Bounds from concavity in the Hubbard model on the two-leg ladder at n = 5/8

Spin-½ electrons move on an infinite one-dimensional lattice with sites A and B in each cell. Each cell's bonds, with the far end's cell offset in brackets, are of two types:
  α (legs): A–A(1), B–B(1), with t = 1
  β (rungs): A–B, with t = 1.5
Each site has three bonds.

  H = −Σ_bonds t T_ij + Σ_sites U d_i,

with T_ij = Σ_σ (c†_iσ c_jσ + h.c.), n_i = n_i↑ + n_i↓ and d_i = n_i↑ n_i↓. Here U = 8. There are n = 5/8 electrons per site, or 5/4 per cell, and e is the ground-state energy per site. Let x = 1.5 be the hopping on the β bonds. What do energy bounds at other values of x prove about w = ⟨∂H/∂x⟩ per site, in any ground state at x = 1.5?

Bounds on e and w are rounded outwards (lower ones down, upper ones up). Gaps come from the printed numbers.

Here w = −0.5⟨T_ij on β bonds⟩, averaged over equivalent terms. The ground state at x = 1.5 is a trial state at any other x, so e(x) ≤ e(1.5) + (x − 1.5)w. A lower bound at a larger x therefore limits w from below, and one at a smaller x from above.

Lower bounds come from Anderson's argument. In a symmetry-averaged state equivalent terms have equal means, so one cell of H − μ Σ n_i has the same mean as any cluster operator h with the same total coefficient for each type of term. That mean is at least the lowest level of h over all particle numbers. All sites are equivalent. The coefficients are optimized on the sites A0 B0 A1 B1, and then on A0 B0 A1 B1 A2 B2 A3 B3, there with T_ij and S_i·S_j allowed on further pairs (S_i the spin at i), in 5 s a point. Sites are named by position, so B1 is site B of cell 1. Upper bounds are from matrix-product states of bond dimension up to 56. The gap between the two is given relative to the energy that the upper bound gains over uncorrelated sites, filled at random so as to minimize just the on-site terms. These have energy 0.

At x = 1.5, with sites numbered from 1 as listed, the coefficients on four sites, at μ = 0.89, round to
  h = −2(T_13 + T_24)/2 − 1.5(T_12 + T_34)/2 + 16(d_1 + d_2 + d_3 + d_4)/4 − 1.78(n_1 + n_2 + n_3 + n_4)/4.
With 0, 1, 2, … electrons the lowest levels are about 0.00, −2.20, −3.850, −3.848, −3.60, −0.74, 2.37, 7.13, 12.44. The proved minimum gives e ≥ [−3.8496 + 0.89 × 1.25]/2 ≥ −1.369.

At x = 3, the coefficients on four sites, at μ = 0.63, round to
  h = −2(T_13 + T_24)/2 − 3(T_12 + T_34)/2 + 16(d_1 + d_2 + d_3 + d_4)/4 − 1.26(n_1 + n_2 + n_3 + n_4)/4.
The levels are about 0.00, −2.82, −5.001, −4.999, −4.60, −1.63, 1.74, 7.29, 13.48. The proved minimum gives e ≥ [−5.0009 + 0.63 × 1.25]/2 ≥ −2.107.

The table's other lower bounds, including all those on 8 sites, come from separate certificates that are not shown. Unless stated otherwise, what follows uses the better lower bound in each row.
x | lower bound, 4 sites | lower bound, 8 sites | upper bound | gap
0 | −0.958 | −0.797 | – | –
0.375 | −1.023 | −0.825 | – | –
0.75 | −1.124 | −0.884 | −0.806 | 9.7%
1.125 | −1.243 | −1.001 | – | –
1.5 | −1.369 | −1.161 | −1.115 | 4.1%
2.25 | −1.680 | −1.562 | – | –
3 | −2.107 | −1.990 | −1.944 | 2.4%
4.5 | −2.995 | −2.880 | – | –
6 | −3.905 | −3.791 | – | –

The chords from x = 1.5 are:
  to 0: w ≤ (−1.115 + 0.797)/1.5 ≤ −0.212
  to 0.375: w ≤ (−1.115 + 0.825)/1.125 ≤ −0.257
  to 0.75: w ≤ (−1.115 + 0.884)/0.75 ≤ −0.308
  to 1.125: w ≤ (−1.115 + 1.001)/0.375 ≤ −0.304
  to 2.25: w ≥ (−1.562 + 1.115)/0.75 ≥ −0.596
  to 3: w ≥ (−1.990 + 1.115)/1.5 ≥ −0.584
  to 4.5: w ≥ (−2.880 + 1.115)/3 ≥ −0.589
  to 6: w ≥ (−3.791 + 1.115)/4.5 ≥ −0.595
So −0.584 ≤ w ≤ −0.308, from x = 3 and 0.75. The trial state has −0.508 (uncertified). With four sites the range is −0.620 to −0.104. The short chord to 2.25 is not the best, and over so small a step the gap 0.046 amounts to 0.061 in w.

At x = 0.75 the best chords go to 1.5 and 0: w ≥ (−1.161 + 0.806)/0.75 ≥ −0.474 and w ≤ (−0.806 + 0.797)/0.75 ≤ −0.012, against −0.296 in the trial state.
At x = 3 the best chords go to 6 and 1.5: w ≥ (−3.791 + 1.944)/3 ≥ −0.616 and w ≤ (−1.944 + 1.161)/1.5 ≤ −0.522, against −0.580 in the trial state.
Thus w falls by at least 0.048 from x = 0.75 to 3. Concavity also fills in the table: e(1.875) is at least the average of −1.161 and −1.562, so at least −1.362, and at most −1.115 + 0.375 × (−0.308) ≤ −1.230.